Sobolev-type inequalities for a linear-plus-quartic potential on the line

(a) A particle on the line has H = −d²/dx² + V with V = x⁴/2 + 4|x| (ħ²/2m = 1). E₀ is its lowest energy among odd states. Bound E₀ from below by integrals over the classically allowed region.
(b) As in (a), with V = 4x⁴ + 4|x|.

Bounds are rounded outwards (lower ones down, upper ones up), and integrals are rounded up. Gaps and percentages come from the rounded numbers as printed.

(a) Writing ψ = xf(|x|) makes f a radial function in 3 dimensions, with ∇²f = f″ + 2f′/x and weight x². Below, x stands for |x|.

On the line, a well −v binds with energy at most κ², where κ^(2p − 1) = Cₚ∫vᵖ, C₁ = 1/2, C₂ = 3/16 and C₃ = 5/36 (Keller's sharp form of Sobolev's inequality). In the variable ln x, H ≥ μ says that the well x²(μ − V) binds with κ ≤ 1/2. V increases, so for μ = V(R) it is enough that Cₚ∫x^(2p − 1)(μ − V)ᵖ dx over (0, R) is at most (1/2)^(2p − 1).

With x = Rs, μ − V = a(1 − s⁴) + b(1 − s), where a = R⁴/2 and b = 4R. Let Iₚ = ∫x^(2p − 1)(μ − V)ᵖ over (0, R).

I₁ = R²(a/3 + b/6) = R⁶/6 + 2R³/3. At R = 1.05, with each term rounded up, that is at most 0.2234 + 0.7718 = 0.9952, within the allowed 1, so E₀ ≥ (1/2)·1.05⁴ + 4·1.05 > 4.8077.

I₂ = R⁴(a²/12 + 13ab/180 + b²/60) = R¹²/48 + 13R⁹/90 + 4R⁶/15. At R = 1.05, with each term rounded up, that is at most 0.0375 + 0.2241 + 0.3574 = 0.619, within the allowed 2/3, so E₀ ≥ (1/2)·1.05⁴ + 4·1.05 > 4.8077.

I₃ = R⁶(8a³/315 + 12a²b/385 + 41ab²/3080 + b³/504) = R¹⁸/315 + 12R¹⁵/385 + 41R¹²/385 + 8R⁹/63. At R = 0.95, with each term rounded up, that is at most 0.0013 + 0.0145 + 0.0576 + 0.0801 = 0.1535, within the allowed 9/40, so E₀ ≥ (1/2)·0.95⁴ + 4·0.95 > 4.2072.

Upper bound. The mean energy of any trial state is at least E₀. The state f = e^(−a²x²/2) has ⟨xⁿ⁺²⟩/⟨xⁿ⟩ = (n + 3)/(2a²) and ⟨x⟩ = 2/(√π·a), and kinetic energy 3a²/2. So ⟨H⟩ = 3a²/2 + 15/(8a⁴) + 8/(√π·a), which has a minimum near a = 1.36, and a = 4/3 gives E₀ ≤ 8/3 + 1215/2048 + 6/√π < 6.6451.

So 4.8077 ≤ E₀ ≤ 6.6451, a gap of 28% of the height above the bottom of the well. Numerically (uncertified) E₀ ≈ 6.63948. On the same scale the lower bounds 4.8077, 4.8077 and 4.2072 miss it by 28%, 28% and 37%, and the upper by 0.085%.

(b) With x = Rs, μ − V = a(1 − s⁴) + b(1 − s), where a = 4R⁴ and b = 4R.

I₁ = R²(a/3 + b/6) = 4R⁶/3 + 2R³/3. At R = 0.85, with each term rounded up, that is at most 0.5029 + 0.4095 = 0.9124, within the allowed 1, so E₀ ≥ 4·0.85⁴ + 4·0.85 > 5.488.

I₂ = R⁴(a²/12 + 13ab/180 + b²/60) = 4R¹²/3 + 52R⁹/45 + 4R⁶/15. At R = 0.85, with each term rounded up, that is at most 0.1897 + 0.2677 + 0.1006 = 0.558, within the allowed 2/3, so E₀ ≥ 4·0.85⁴ + 4·0.85 > 5.488.

I₃ = R⁶(8a³/315 + 12a²b/385 + 41ab²/3080 + b³/504) = 512R¹⁸/315 + 768R¹⁵/385 + 328R¹²/385 + 8R⁹/63. At R = 0.8, with each term rounded up, that is at most 0.0293 + 0.0702 + 0.0586 + 0.0171 = 0.1752, within the allowed 9/40, so E₀ ≥ 4·0.8⁴ + 4·0.8 = 3024/625 > 4.838.

Upper bound. The state f = e^(−a²x²/2) has ⟨xⁿ⁺²⟩/⟨xⁿ⟩ = (n + 3)/(2a²) and ⟨x⟩ = 2/(√π·a), and kinetic energy 3a²/2. So ⟨H⟩ = 3a²/2 + 15/a⁴ + 8/(√π·a), which has a minimum near a = 1.74, and a = 7/4 gives E₀ ≤ 147/32 + 3840/2401 + 32/(7√π) < 8.773.

So 5.488 ≤ E₀ ≤ 8.773, a gap of 38% of the height above the bottom of the well. Numerically (uncertified) E₀ ≈ 8.7421. On the same scale the lower bounds 5.488, 5.488 and 4.838 miss it by 37%, 37% and 45%, and the upper by 0.35%.